Temple's bound for H₈⁷⁺ as a twisted square prism

Nuclei 1–4 (charge 1) are at height z = 1.8, 2.1 from the z axis, at azimuths 45/4°, 405/4°, 765/4° and 1125/4°; nuclei 5–8 (charge 1) are at height z = −1.8, 2.1 from the z axis, at azimuths −45/4°, 315/4°, 675/4° and 1035/4°. They are held fixed. An electron in ℝ³, at distances r₁, …, r₈ from them, has H = −½Δ − 1/r₁ − … − 1/r₈ in atomic units. We enclose its ground energy E from a trial function's mean ⟨H⟩ and variance σ².

Bounds are rounded outwards (lower ones down, upper ones up), and gaps come from the printed numbers. Each basis's ⟨H⟩ and Eckart's numerator are rounded up, and ρ and Eckart's denominator down.

The point group D₄ makes all 8 sites equivalent. The distances, which the sums use unrounded, are
site | to 1 | to 2 | to 3 | to 4 | to 5 | to 6 | to 7 | to 8 | others' charge/distance, summed | ⟨H⟩ in its 1s orbital
1 | 0 | 2.97 | 4.2 | 2.97 | 3.69 | 4.29 | 5.47 | 5.02 | 1.80 | −2.29

The ground state has no node, so the group leaves it unchanged, and all trial functions below are invariant too. If ρ is at most the next level of that symmetry, then ⟨(H−E)(H−ρ)⟩ ≥ 0, so E ≥ ⟨H⟩ − σ²/(ρ − ⟨H⟩) once ⟨H⟩ < ρ. Birman–Schwinger with N Sturmian shells on each of the 8 sites and a bounded tail certifies these floors under the first three such levels:
N | lowest | second | third | time
2 | −5.56 | −4.08 | −4.03 | 30 ms
4 | −3.02 | −2.39 | −2.12 | 20 ms
6 | −2.69 | −2.01 | −1.82 | 60 ms
8 | −2.66 | −1.95 | −1.80 | 0.2 s
12 | −2.65 | −1.94 | −1.80 | 1.8 s
16 | −2.647 | −1.928 | −1.795 | 13 s
So take ρ = −1.93.

As a first trial function u, add up
10e^(−0.3rᵢ²) + 8e^(−2rᵢ²) for i = 1–8.
With T = −½Δ and V = T − H, normalized u has ⟨T⟩ = 0.295, ⟨V⟩ = 2.819, ‖Tu‖² = 0.458, 2⟨Tu,Vu⟩ = 2.445 and ⟨V²⟩ = 8.650. So ⟨H⟩ is in [−2.525, −2.524] and σ² = ‖Hu‖² − ⟨H⟩² ≈ 0.458 − 2.445 + 8.650 − 6.371, from unrounded integrals, is at most 0.293, which gives E ≥ −2.525 − 0.293/0.594 ≥ −3.02.

Now give each site Gaussians with exponents 0.015×2.5ʲ, j = 0–31 for s, 1–10 for p, 1–6 for d and 2–4 for f, and keep their combinations of that symmetry; the interval integrals take 24 s. Temple uses the Ritz vector, and Lehmann's bound is Temple's maximized over the basis, which grows in j or in angular momentum, whichever gives the smaller σ². The split is the percentage of σ² within 0.15 of a site, from 0.15 to 1.5, and beyond 1.5 (uncertified).
basis | size | ⟨H⟩ | σ² ≤ | split | Temple | Lehmann | its gap/(−E)
s, j≤3 | 4 | −2.487 | 0.316 | 26/46/28 | −3.06 | −3.01 | 20%
sp, j≤3 | 13 | −2.592 | 0.185 | 34/50/16 | −2.88 | −2.82 | 8.6%
sp, j≤6 | 25 | −2.630 | 0.154 | 76/13/11 | −2.85 | −2.79 | 6.0%
sp, j≤10 | 41 | −2.6318 | 0.0489 | 58/9/33 | −2.702 | −2.693 | 2.3%
sp, j≤15 | 46 | −2.6318 | 0.0233 | 13/18/69 | −2.666 | −2.653 | 0.80%
spd, j≤15 | 76 | −2.64436 | 0.00380 | 76/5/19 | −2.6497 | −2.6493 | 0.19%
spd, j≤20 | 81 | −2.64436 | 0.00124 | 26/15/59 | −2.6461 | −2.6455 | 0.043%
spdf, j≤20 | 102 | −2.644654 | 0.000311 | 92/3/5 | −2.64509 | −2.64507 | 0.016%
spdf, j≤25 | 107 | −2.6446548 | 5.78×10⁻⁵ | 57/15/28 | −2.644736 | −2.644726 | 0.0027%
spdf, j≤31 | 113 | −2.6446548 | 3.06×10⁻⁵ | 18/28/54 | −2.644698 | −2.644688 | 0.0013%
In the last row Temple's bound is 3.06×10⁻⁵/0.715 ≈ 4.3×10⁻⁵ under ⟨H⟩, and beats the Sturmian floor −2.647.

Raising the top exponent from 1.4×10⁶ to 1.3×10⁸ divides σ² by 5.4 and lifts Temple's bound by 0.00035, while the unrounded ⟨H⟩ moves by less than 10⁻⁹. In the row sp, j≤15, Lehmann's vector cuts Temple's error, measured from −2.6446548, 2.6-fold although only 95% of it is the wanted state; 4% is the last row's second Ritz state, at −1.93.

Leaving out some of the 113 functions moves the two unrounded bounds as follows:
left out | ⟨H⟩ rises by | Lehmann falls by
j>10 | 7.0×10⁻⁶ | 0.0062
exponents up to 0.0375 | 9.4×10⁻⁷ | 1.7×10⁻⁶
p | 0.0030 | 0.010
d | 0.0058 | 0.0020
f | 0.00029 | 0.00029

The second level's floor from N = 2, −4.08, is under E itself and can't serve as ρ. With ρ = −2.39 from N = 4, Temple's last gap would be 0.00012 in place of 4.3×10⁻⁵. Ignoring symmetry, ρ couldn't exceed the first excited level, about −2.451 (uncertified), which would widen the gap at least 3.6-fold. Lehmann's method with two levels under ρ = −1.8 gives E ≥ −2.644683. Its floor for the second level of this symmetry is no better than the Sturmian one, which, with the second Ritz value, puts that level in [−1.9280, −1.9257], which is [0.7166, 0.7190] above E. By Eckart's inequality, at most (⟨H⟩ − E)/(ρ − E) ≤ 2.9×10⁻⁵/0.714 ≤ 4.1×10⁻⁵ of the last Ritz vector's squared norm lies outside the true state. Altogether −2.644683 ≤ E ≤ −2.6446548.